The electric field gradient at O in the nitronium ion from energy bounds alone

The nitronium ion, NO₂⁺, is linear, in the order O–N–O along z. It has O–N = 1.12 Å. Ĥ is the Coulomb Hamiltonian of 16 electrons (6 more are frozen) in 11 orbitals: 3σg² 2σu² 4σg² 1πu⁴ 3σu² 1πg⁴ of Hartree–Fock (RHF) in cc-pVDZ, and the lowest 3 of the 4 virtual combinations closest to the STO-3G space. Its rounded integrals define a finite-basis problem, not the continuum one. Energies are in mEh, with totals counted from E(RHF) = −203.699 Eh. The Fock levels are 3σg −2119 (58% on O), 2σu −1980 (57% on O), 4σg −1273 (88% on O), 1πu −1198 (51% on N), 3σu −1180 (90% on O), 1πg −925 (100% on O), 2πu −211 (51% on O) and 5σg 78 (54% on O). Percentages are uncertified weights of orbitals on sets of like atoms and, below, of vectors in excitations i → a of the RHF determinant (only the largest are listed).

ψ is the lowest of 1231 ¹Ag states (in D₂h), and A is the electric field gradient at O, Σq(3z² − r²)/r⁵ over all other charges q, about that nucleus, averaged over the 2 such atoms (in a.u.). Operators are projected on these states. Enclose ⟨A⟩ in ψ from the concavity of the lowest energy of Ĥ + λA, using a sharp floor under the second level and these trial states, found anew at each λ in fixed orbitals: configuration interaction truncated by excitation rank. Bounds are rounded outwards. Widths are taken from the printed bounds; other table entries, intermediate steps and diagnostics use unrounded values.

As exceptions, the worked example's bounds on ⟨A⟩, its δ, each λ* and ratios quoted in the text come from the printed numbers. The Ritz bound U is rounded up, and Temple's L down.

Shell by shell, RHF gives 1.211 (nuclei and frozen electrons) − 2×0.301 (3σg) − 2×0.306 (2σu) − 2×0.678 (4σg) + 4×0.388 (1πu) − 2×1.156 (3σu) + 4×0.892 (1πg) ≈ 1.45. A's spectrum lies between A₋ = −6.2 and A₊ = 9.1. With ψ as a trial state, the lowest ¹Ag level of Ĥ + λ(A − 1.4) obeys E₀(λ) ≤ E₀(0) + λ(⟨A⟩ − 1.4). So ⟨A⟩ is enclosed by a Ritz bound U ≥ E₀(0) and Temple's L = E − σ²/(β − E) ≤ E₀(±λ), where E and σ are a trial state's mean energy and spread. β is the second level (at λ = 0, 71% 1πu → 2πu) rounded down, and is proved by an untimed Cholesky factorization after lifting the lowest state. λ is in mEh per a.u.

CISDT (231 functions) has U = −188.6. At λ = 100, L = −256.18 − 178.39²/(253 + 256.18) ≈ −318.7, so ⟨A⟩ ≥ 1.4 + (−318.7 + 188.6)/100 ≈ 0.0. At λ = −100, L = −229.80 − 167.58²/(236 + 229.80) ≈ −290.1, so ⟨A⟩ ≤ 1.4 + (−188.6 + 290.1)/100 ≈ 2.5.
λ | E | σ | β | L | ⟨A⟩
−500 | −1686.7 | 795 | −1985 | none | –
−200 | −358.7 | 184 | −106 | −492.0 | ≤ 3.0
−100 | −229.8 | 168 | 236 | −290.1 | ≤ 2.5
−50 | −196.9 | 164 | 278 | −253.9 | ≤ 2.8
−20 | −188.8 | 164 | 292 | −245.0 | ≤ 4.3
0 | −188.6 | 165 | 297 | −244.7 | –
20 | −192.8 | 166 | 297 | −249.3 | ≥ −1.7
50 | −207.7 | 169 | 290 | −265.3 | ≥ −0.2
100 | −256.2 | 178 | 253 | −318.7 | ≥ 0.0
200 | −441.0 | 218 | −156 | −608.0 | ≥ −0.7
500 | −1892.4 | 314 | −1910 | none | –

Summed over excited states, the uncertified curvature −E₀″(0) is χ = 2×0.494²/597 (80% 1πg² → 2πu²) + 2×1.53²/692 (39% 1πu → 2πu) + 2×0.576²/733 (73% 1πg² → 2πu²) + 2×0.577²/949 (48% 4σg → 5σg) + … ≈ 0.0111. If the uncertainty δ = U − L(0) = 56.1 and χ stayed constant, ±λ would give a width of 2δ/λ + χλ, which is least, 2.2, at λ* = √(112.2/0.0111) ≈ 100. Of the actual 2.5, rounding aside, about 48% comes from curvature, 45% from the errors of L and the rest from the error of U.

For each trial space, trying round λ in a range set by λ*, the excitation gap and A's spread, and with the width in units of 0.153, the distance from RHF's 1.446 to the uncertified true 1.293:
trial | dimension | ms each | δ | λ* | best λ tried | lower | upper | width
RHF | 1 | <0.1 | 1300 | 480 | ±100 | A₋ | A₊ | 100
CISD | 55 | 0.5 | 180 | 180 | ±100 | −1.4 | 4.0 | 35
CISDT | 231 | 4 | 56 | 100 | ±100 | 0.0 | 2.5 | 16
CISDTQ | 671 | 32 | 13 | 48 | ±50 | 0.7 | 1.9 | 7.8
CISDTQ5 | 1055 | 120 | 0.71 | 11 | ±10 | 1.16 | 1.42 | 1.7

From CISDT to CISDTQ5, δ shrinks 79-fold and the width 9.6-fold. The RHF value, 1.446, is first excluded by CISDTQ5, and that proves that correlation in this space lowers ⟨A⟩ by 0.02 to 0.29 a.u. ⟨A⟩ is positive, as CISDTQ is the first to prove. Of the uncertified shift, −0.153, changes of occupation (chiefly 1πu −0.068, 3σu −0.013, 1πg −0.139, 2πu +0.210 and 5σg +0.034) supply −0.039. The other −0.114 is off-diagonal, A_pq times the density matrix, with its largest term from 1πu–2πu (4×0.643×(−0.0453) ≈ −0.12).

Varying O–N, with new orbitals but λ kept near its best value above, CISDTQ5 gives:
O–N | RHF value | β − U | δ | λ | lower | upper
1.00 Å | 0.84 | 685 | 0.18 | ±5 | 0.69 | 0.82
1.12 Å | 1.45 | 494 | 0.71 | ±10 | 1.16 | 1.42
1.30 Å | 2.72 | 308 | 4.1 | ±20 | 2.02 | 2.66
1.50 Å | 4.36 | 195 | 10 | 20, −50 | 3.0 | 4.1
1.80 Å | 6.44 | 78 | 2.6 | ±20 | 5.29 | 5.85

So ⟨A⟩ rises at each step from 1.00 Å to 1.80 Å.